Making a bootstrap see the offset charge of a Cooper-pair box with Josephson energy −4 cos φ − cos 3φ

An island has H = 4(n − g)² + V in units of e²/2C, with V = −4 cos φ − cos 3φ and offset charge g = 0.5. The phase has period 2π, and n = −i d/dφ counts Cooper pairs, with no cut-off. Bound the ground energy E₀.

Bounds, including those on the charging energy, ε and the shift, are rounded outwards (lower ones down, upper ones up). Gaps and percentages come from the printed numbers.

The charging energy is 4n² − 4n + 1. With u = exp(iφ), n − g has the same commutators as n, so squares alone can't prove more than the ground energy at g = 0. But charges are integers, which makes P = n(n − 1) nonnegative.

Subtracting
  0.4n(n − 1)
leaves the charging energy 3.6n² − 3.6n + 1, which is at least 0.1 for all real n. Its offset can only raise the energy, so E₀ ≥ 0.1 + min ε, where ε is the local energy of any exp F under 3.6n² + V. Take
  F = 0.75 cos φ + 0.02 cos 3φ
  ∂F = −0.75 sin φ − 0.06 sin 3φ
  ε = −1.01898 − 1.3 cos φ + 0.8505 cos 2φ − 0.352 cos 3φ + 0.162 cos 4φ + 0.00648 cos 6φ
A sum of squares proves ε ≥ −1.86, so E₀ ≥ −1.76. On the charge states −1, 0, 1, 2,
  H = [9, −2, 0, −0.5; −2, 1, −2, 0; 0, −2, 1, −2; −0.5, 0, −2, 9],
and the vector (0.2, 1, 1, 0.2) gives E₀ ≤ −1.403.

Level L imposes ⟨O†O⟩ ≥ 0 on products of up to L of V's exponentials, or up to L − 1 and one charge, and ⟨O†PO⟩ ≥ 0 on products of up to L − 1. The duals are checked exactly. The gap is the distance to the best upper bound, relative to the shift E₀(g) − E₀(0) ≈ 0.119.

L | free moments | lower bound without P | with P | gap | seconds
1 | 9 | −1.87 | −1.86 | 3.5 | 0.02
2 | 26 | −1.5606 | −1.4453 | 0.042 | 0.04
3 | 44 | −1.5590371 | −1.4403273 | 5.5×10⁻⁵ | 0.2
4 | 62 | −1.55903335 | −1.44032074 | 8.4×10⁻⁸ | 0.4

A trial state with |n| ≤ 30 gives E₀ ≤ −1.44032073. At g = 0, the last bound without P and a similar trial state put E₀(0) in [−1.55903335, −1.55903334], so the shift lies in [0.11871260, 0.11871262]. At level 2 the heaviest term with P is about 2.0 O†PO, with O ≈ 1 − 0.2u − 0.2u⁻¹, rounded to tenths and without any smaller terms.

kept at level 3 (selected cases) | lower bound | part of the full gain
no P | −1.5591 | 0%
only ⟨P⟩ ≥ 0 | −1.5591 | 0%
⟨O†PO⟩ with up to one exponential | −1.4450 | 96.1%
everything | −1.4404 | 100%

The last optimum without P has ⟨n⟩ = g and ⟨n(n − 1)⟩ = 0.0019, so ⟨P⟩ ≥ 0 by itself doesn't exclude it.

As the offset varies:

g | E₀, from level 3 and a trial state
0.1 | [−1.548519, −1.548465]
0.2 | [−1.520156, −1.520092]
0.3 | [−1.483567, −1.483489]
0.4 | [−1.452529, −1.452507]